Magnetization steps of spins 1 on a pair of butterflies sharing a wing tip

All 7 sites have spin s = 1. H = Σ J Sᵢ·Sⱼ over 10 bonds:
J = 1 on 1–2, 1–3, 1–4, 2–3, 2–4, 4–5, 4–6, 5–6, 5–7, 6–7
Bound the lowest energy E(S) of each total spin. With M the total Sᶻ, which M are provably the ground state's in H − hM?

Bounds on E(S) are rounded outwards (lower ones down, upper ones up), and the largest ε is rounded up. Gaps, steps and percentages come from the printed numbers.

The polarized state has E(7) = 10×1 = 10. A magnon Σ uᵢS⁻ᵢ lowers this by ε if εuᵢ = Σⱼ J sⱼ(uᵢ − uⱼ). Here Σⱼ J sⱼ is 3 on {1,2,5,6}, 2 on {3,7} and 4 on {4}, which leads to ε(ε − 4)²(ε² − 4ε + 2)(ε² − 8ε + 14) = 0. The largest ε is the top root of ε² − 8ε + 14, just under 5.4143. With each spin split into 2s spins 1/2, magnons are bosons whose hard cores and SᶻSᶻ repulsion (J > 0) only raise the energy, so E(7 − k) ≥ 10 − 5.4143k, and ε is the saturation field.

For S = 1, split H − (14/11)M into solvable pieces, whose minima add up to a lower bound. S(A) sums the spins on the sites A, and a ⊗ b → c gives the sizes of two spins and of their sum. M′ is a piece's own M:
  (1/11) S₁·S(3,4) − (2/11)M′ is least at 1 ⊗ 2 → 1: (1/11)×(−3) − (2/11)×1 = −5/11; likewise S₂·S(3,4), S₅·S(4,7) and S₆·S(4,7)
  (7/11) S₄·S(1,2,5,6) is least at 1 ⊗ 4 → 3: (7/11)×(−5) = −35/11
  (9/22) S(1,2,3)² − (9/11)M′ is least at spin 0: (9/22)×0 − (9/11)×0 = 0; likewise S(5,6,7)²
  (1/11) S(1,2,4)² − (2/11)M′ is least at spin 0: (1/11)×0 − (2/11)×0 = 0; likewise S(4,5,6)²
  (1/11) S(1,2)·S(3,4) − (1/11)M′ is least at 2 ⊗ 2 → 0: (1/11)×(−6) − (1/11)×0 = −6/11; likewise S(4,7)·S(5,6)
Bonds in several pieces get their full J: 9/11 + 2/11 = 1 on 1–2; 9/11 + 2×1/11 = 1 on 1–3; 7/11 + 2/11 + 2×1/11 = 1 on 1–4 (and bonds equivalent by symmetry). The pieces' fields total 9/11 + 2×2/11 + 1/11 = 14/11 on 1, 2, 3, 5, 6, 7; 6×2/11 + 2×1/11 = 14/11 on 4. Subtract the squares' s(s+1) terms, 6. The sum is −4×5/11 − 35/11 − 2×6/11 − 6 = −133/11, so at M = S, E(S) ≥ −133/11 + (14/11)S.

A moment bound minimizes ⟨H⟩ requiring only ⟨O†O⟩ ≥ 0 for spin polynomials O of a given degree (at degree 3, scalars and vectors on connected sites), and that S² acts as S(S+1) in the moments used. From degree 2 it also uses two facts about a sector's lowest state: ⟨[H, Sᵢ·Sⱼ×Sₖ]⟩ = 0, and ⟨[O, [H, O]]⟩ ≥ 0 for O = Σ c Sᵢ·Sⱼ. At S = 1 the sizes are 7 (<0.1 s), 61 (<0.1 s) and 160 (0.1 s) moments. Certified bounds on E(S), with the pieces retuned for each S:
S | multiplets | magnons ≥ | pieces ≥ | degree 1 ≥ | degree 2 ≥ | degree 3 ≥ | trial ≤
6 | 6 | 4.585 | 4.250 | 0.102 | 4.553 | 4.585 | 4.586
5 | 21 | −0.829 | 0.000 | −3.635 | 0.179 | 0.255 | 0.261
4 | 49 | −6.243 | −4.000 | −6.667 | −3.049 | −2.899 | −2.858
3 | 84 | −11.658 | −7.334 | −9.054 | −5.578 | −5.454 | −5.418
2 | 105 | −17.072 | −9.500 | −10.826 | −7.473 | −7.351 | −7.323
1 | 91 | −22.486 | −10.819 | −12.001 | −8.709 | −8.690 | −8.689
0 | 36 | −27.901 | −11.000 | −11.501 | −8.920 | −8.587 | −8.571

Relative to the spectrum's width, about 10 + 8.689 = 18.689, the worst gaps to the trial energies are 103% for magnons (at S = 0), 13% for pieces (at S = 0), 24% for degree 1 (at S = 6), 1.9% for degree 2 (at S = 0) and 0.22% for degree 3 (at S = 4).

M = S is lowest wherever its trial energy − hS is below the lower bound − hS′ of every other spin S′. That proves these steps below saturation:
  M = 1 between h = 0 and −7.351 + 8.689 = 1.338
  M = 2 between h = −7.323 + 8.69 = 1.367 and −5.454 + 7.323 = 1.869
  M = 3 between h = −5.418 + 7.351 = 1.933 and −2.899 + 5.418 = 2.519
  M = 4 between h = −2.858 + 5.454 = 2.596 and 0.255 + 2.858 = 3.113
  M = 5 between h = 0.261 + 2.899 = 3.16 and 4.585 − 0.261 = 4.324
  M = 6 between h = 4.586 − 0.255 = 4.331 and 10 − 4.586 = 5.414
The widest of these, at 1/7 of the full M, spans 25% of the saturation field. With the upper and lower bounds swapped, the same test shows that S = 0 is never lowest at any h ≥ 0.